The 2sσ level of NeH¹⁰⁺ at R = 2 bohr

An electron in ℝ³ has H = −½Δ − 10/r_A − 1/r_B in atomic units, with A and B fixed 2 apart. In ξ = (r_A+r_B)/2 and η = (r_B−r_A)/2, 2sσ has axial angular momentum m = 0, one node in ξ and no node in η. We enclose the 2sσ eigenvalue E.

Bounds are rounded outwards (lower ones down, upper ones up). Gaps and percentages come from the printed numbers, unless stated otherwise.

At R = 0 the level is the 2s state of charge 11, at −121/8. At large R, 2sσ becomes A's n = 2 parabolic state with n₁ = 1, n₂ = 0, at −25/2. The multipole series −25/2 − 1/R + 3/(10R²) − 3/(50R³) estimates −12.93250, without proof.

With E = −(1/2)p², 2r_Ar_B(H−E) splits into
X = −∂(ξ²−1)∂ + p²(ξ²−1) − 22ξ on ξ > 1 and Y = −∂(1−η²)∂ + p²(1−η²) − 18η on |η| < 1.
Let α be X's second eigenvalue, and β Y's lowest. Both grow with p, and they cancel at the p of 2sσ. So any p and λ with α ≥ λ ≥ −β prove E ≥ −(1/2)p², and the reverse inequalities prove the reverse.

For a lower bound take p = 5.1 and λ = 7.1, and put ν = 22/2p = 110/51 and x = 10.2(ξ−1). Expand in Laguerre functions, f = e^(−x/2) Σ cₖLₖ(x). X is the diagonal 20.4(k+1/2) − ν(ν−1) − 22, plus D†D with D = x d/dx + x/2 − 59/51. D†D is a sum of squares that link neighbouring k. Dropping the squares that reach k ≥ 3 can only lower X − 7.1. It leaves a diagonal tail ≥ 39.8 and this form, exact in the proof and rounded here:
−21.40c₀² − 0.9952c₁² + 19.40c₂² + (1.157c₀ + c₁)² + (0.1569c₁ + 2c₂)².
Gaussian elimination, here and below on the exact form, gives the pivots −20.1 (c₀), 0.0961 (c₁), 22.4 (c₂). Each negative one counts an eigenvalue under λ, and with one negative pivot, α ≥ 7.1.

On series Σ (2l+1)uₗPₗ(η) of Legendre polynomials, Y + 7.1 has the form Σ [(2l+1)(l²+l−10.9)uₗ² + 18(l+1)(uₗ−uₗ₊₁)² + 26.01(l+1)(l+2)(uₗ−uₗ₊₂)²/(2l+3)]. Dropping the squares that reach l ≥ 8 leaves a tail ≥ 61.1 and this symmetric 8×8 band matrix:
l | diagonal | to l+1 | to l+2 | pivot
0 | 24.44 | −18 | −17.34 | 24.4
1 | 58.51 | −36 | −31.21 | 45.3
2 | 127.4 | −54 | −44.59 | 62.6
3 | 222.7 | −72 | −57.8 | 78.4
4 | 359.4 | −90 | −70.94 | 97.2
5 | 549.9 | −108 | −84.03 | 139
6 | 709.2 | −126 | – | 223
7 | 886.5 | – | – | 498
With no negative pivot, β ≥ −7.1 and E ≥ −(1/2)(5.1)² ≥ −13.01.

For an upper bound keep every square, but set the coefficients with k ≥ 3 or l ≥ 8 to zero, which can only raise α and β. At p = 5.07, λ = 7 and ν = 1100/507, X − 7 gives
−21.40c₀² − 1.118c₁² + 19.16c₂² + (1.170c₀ + c₁)² + (0.1696c₁ + 2c₂)² + (−0.8304c₂)²,
with pivots −20.0 (c₀), −0.0206 (c₁), 29.4 (c₂), so α < 7. Y + 7 gives Σ [(2l+1)(l²+l−11)uₗ² + 18(l+1)(uₗ−uₗ₊₁)² + 25.7049(l+1)(l+2)(uₗ−uₗ₊₂)²/(2l+3)], which is about −10 at (u₀, u₁, u₂, u₃, u₄, u₅, u₆, u₇) = (18, 15, 10, 6, 3, 1, 0, 0). So β < −7 and E < −12.85.

Keeping N Laguerre and L Legendre terms, and tuning p, gives these bounds on E. The spreads are the distances between the two bounds on α, and on β, at the true p.
N | L | α spread | β spread | lower | upper | gap/(−E) | time
0 | 0 | – | – | −23.4 | none | – | 6 ms
3 | 2 | 0.0001 | 21 | −20.8 | −8.6 | 94% | 8 ms
3 | 4 | 0.0001 | 6 | −16.2 | −12.2 | 31% | 6 ms
3 | 6 | 0.0001 | 0.6 | −13.23 | −12.88 | 2.7% | 6 ms
3 | 8 | 0.0001 | 0.01 | −12.9398 | −12.9315 | 0.064% | 6 ms
3 | 10 | 0.0001 | 0.0001 | −12.93253 | −12.93236 | 0.0013% | 6 ms
4 | 12 | 2×10⁻⁶ | 6×10⁻⁷ | −12.9323891 | −12.9323877 | 1.1×10⁻⁵% | 7 ms
The first row, with no squares, solves 6p + 11/p − 121/p² = 40. With long cuts but one whole group of squares omitted, the bound is −17.2 without p²(1−η²) (33% too low), −14.0 without 18(1−η) (8.3% too low) and −13.56 without D†D (4.9% too low).

Uncertified, the eigenfunctions of X and Y for 2sσ have ⟨ξ⟩ = 1.288, ⟨ξ²⟩ = 1.711, ⟨η⟩ = 0.909 and ⟨η²⟩ = 0.834. So ⟨1/r_A⟩ = (1.288 + 0.909)/(1.711 − 0.834) = 2.51, ⟨1/r_B⟩ = (1.288 − 0.909)/(1.711 − 0.834) = 0.432. Their unrounded values give ⟨−½Δ⟩ = 12.6 and, by the virial theorem, dE/dR = 0.19.

Changing the number of ξ nodes from 1, cuts that reach a gap of 0.01% before rounding give:
level | ξ, η nodes | p | N | L | E
1sσ | 0, 0 | 10 | 2 | 13 | [−50.501, −50.499]
2sσ | 1, 0 | 5.1 | 3 | 9 | [−12.934, −12.932]
3sσ | 2, 0 | 3.4 | 4 | 8 | [−5.8983, −5.8978]
4sσ | 3, 0 | 2.6 | 5 | 8 | [−3.3894, −3.3891]
5sσ | 4, 0 | 2.1 | 7 | 7 | [−2.2053, −2.2051]
Written as −121/(2(n−δ)²), their midpoints have the quantum defects δ ≈ −0.095, −0.163, −0.203, −0.225 and −0.238.